Building the Kantorovich potential of three electrons on 9 sites of a square lattice

A finite lattice model has three electrons, at most one per site. The sites are A (3,0), B (3,1), C (4,1), D (1,2), E (2,2), F (3,2), G (0,3), H (1,3), J (2,3):

        A
        B C
    D E F
  G H J

The Coulomb pair energy 36/r is rounded to w = 36, 25, 18, 16, 13, 11, 10, 8, 8 at squared distances r² = 1, 2, 4, 5, 8, 10, 13, 18, 20. The mean occupations are ρ = A 0.15, B 0.35, C 0.15, D 0.3, E 0.6, F 0.65, G 0.4, H 0.15, J 0.25. A plan is a mixture of configurations (lists of occupied sites) with these means, and V is the least mean repulsion of any plan. No quantum state with these occupations has less.

The pair energies are
   B  C  D  E  F  G  H  J
A 36 25 13 16 18  8 10 11
B    36 16 25 36 10 13 16
C       11 16 25  8 10 13
D          36 18 25 36 25
E             36 16 25 36
F                11 16 25
G                   36 18
H                      36

Given any potential u on the sites, call a configuration's repulsion minus its sum of u its net energy. If c is the lowest of the 84 net energies, averaging gives V ≥ c + Σ u_i ρ_i. Start from the Hartree potential Σ_{j≠i} w_ij ρ_j, rounded: u = A 49, B 64, C 53, D 64, E 67, F 59, G 40, H 67, J 67. The lowest is BDJ, with c = 57 − 64 − 64 − 67 = −138, so V ≥ −138 + 178.25 = 40.25.

If every lowest configuration has at most k electrons in a set S, but ρ(S) > k, raising u on S by δ gains δ(ρ(S) − k), until a fuller configuration ties. Each step scans many sets for an S with a large gain. It lists the configurations that are lowest, then one that ties with them soonest and its present net energy. A site written twice counts double, and is raised by 2δ.
1. S = EFGJ has ρ = 1.9 but gets 1 from BDJ. BGJ has 2 there, at 44 − 64 − 40 − 67 = −127, so δ = 11. Now u = (49, 64, 53, 64, 78, 70, 51, 67, 78), c = −149, V ≥ 50.15.
2. S = ADEFG has ρ = 2.1 but gets 1 from BDJ, BGJ. FGJ has 2 there, at 54 − 70 − 51 − 78 = −145, so δ = 4. Now u = (53, 64, 53, 68, 82, 74, 55, 67, 78), c = −153, V ≥ 54.55.
3. S = BEF has ρ = 1.6 but gets 1 from BDJ, BGJ, FGJ. BEG has 2 there, at 51 − 64 − 82 − 55 = −150, so δ = 3. Now u = (53, 67, 53, 68, 85, 77, 55, 67, 78), c = −156, V ≥ 56.35.
4. S = BCF has ρ = 1.15 but gets 1 from BDJ, BEG, BEH, BGJ, FGJ. BFH has 2 there, at 65 − 67 − 77 − 67 = −146, so δ = 10. Now u = (53, 77, 63, 68, 85, 87, 55, 67, 78), c = −166, V ≥ 57.85.
5. S = AEF has ρ = 1.4 but gets at most 1 from BDJ, BEG, BEH, BFH, BGJ, CFH, FGJ. AFJ has 2 there, at 54 − 53 − 87 − 78 = −164, so δ = 2. Now u = (55, 77, 63, 68, 87, 89, 55, 67, 78), c = −168, V ≥ 58.65.
6. S = ACDE has ρ = 1.2 but gets at most 1 from AFJ, BEG, BEH, BFH, CFH, EFG, FGJ. CDF has 2 there, at 54 − 63 − 68 − 89 = −166, so δ = 2. Now u = (57, 77, 65, 70, 89, 89, 55, 67, 78), c = −170, V ≥ 59.05.
7. S = DEJ has ρ = 1.15 but gets at most 1 from AFJ, BEG, BEH, CDF, CEH, CFH, EFG. DFJ has 2 there, at 68 − 70 − 89 − 78 = −169, so δ = 1. Now u = (57, 77, 65, 71, 90, 89, 55, 67, 79), c = −171, V ≥ 59.2.
8. S = ADE has ρ = 1.05 but gets 1 from AFJ, BEG, BEH, CDF, CEH, DFJ, EFG. ADF has 2 there, at 49 − 57 − 71 − 89 = −168, so δ = 3. Now u = (60, 77, 65, 74, 93, 89, 55, 67, 79), c = −174, V ≥ 59.35.
9. S = ABCDEEFJ has ρ = 3.05 but gets 3 from ADF, AFJ, BEG, BEH, CDF, CEH, DFJ, EFG. AEF has 4 there, at 70 − 60 − 93 − 89 = −172, so δ = 2. Now u = (62, 79, 67, 76, 97, 91, 55, 67, 81), c = −180, V ≥ 59.45.

The lowest configurations can now be mixed into ρ, and such a plan attains the bound:
probability | configuration | repulsion | sum of u
0.25 | EFG | 36 + 16 + 11 = 63 | 243
0.15 | BEG | 25 + 10 + 16 = 51 | 231
0.15 | BEH | 25 + 13 + 25 = 63 | 243
0.15 | CDF | 11 + 25 + 18 = 54 | 234
0.1 | AFJ | 18 + 11 + 25 = 54 | 234
0.1 | DFJ | 18 + 25 + 25 = 68 | 248
0.05 | ADF | 13 + 18 + 18 = 49 | 229
0.05 | BEJ | 25 + 16 + 36 = 77 | 257
Hence V = 0.25·63 + 0.15·51 + 0.15·63 + 0.15·54 + 0.1·54 + 0.1·68 + 0.05·49 + 0.05·77 = 59.45, which is 29.77 below the mean field, Σ_{i<j} w_ij ρ_i ρ_j ≈ 89.22. Relative to that 29.77, the gap was 64% initially, 16% after step 2, 2.7% after step 5, 0.84% after step 7 and 0.34% after step 8.

Other starting points would have given:
trial potential | u, rounded | lowest | V ≥ | gap
zero | 0, 0, 0, 0, 0, 0, 0, 0, 0 | AFG, AGJ | 37 | 75%
the Fermi–Amaldi potential, 2/3 of Σ_{j≠i} w_ij ρ_j | 33, 43, 36, 43, 45, 39, 27, 45, 45 | CDJ, CEH | 44.45 | 50%
the potential of ρ less the one unit of charge nearest the site (its own first) | 26, 41, 28, 39, 53, 47, 24, 37, 40 | BEH | 53.65 | 19%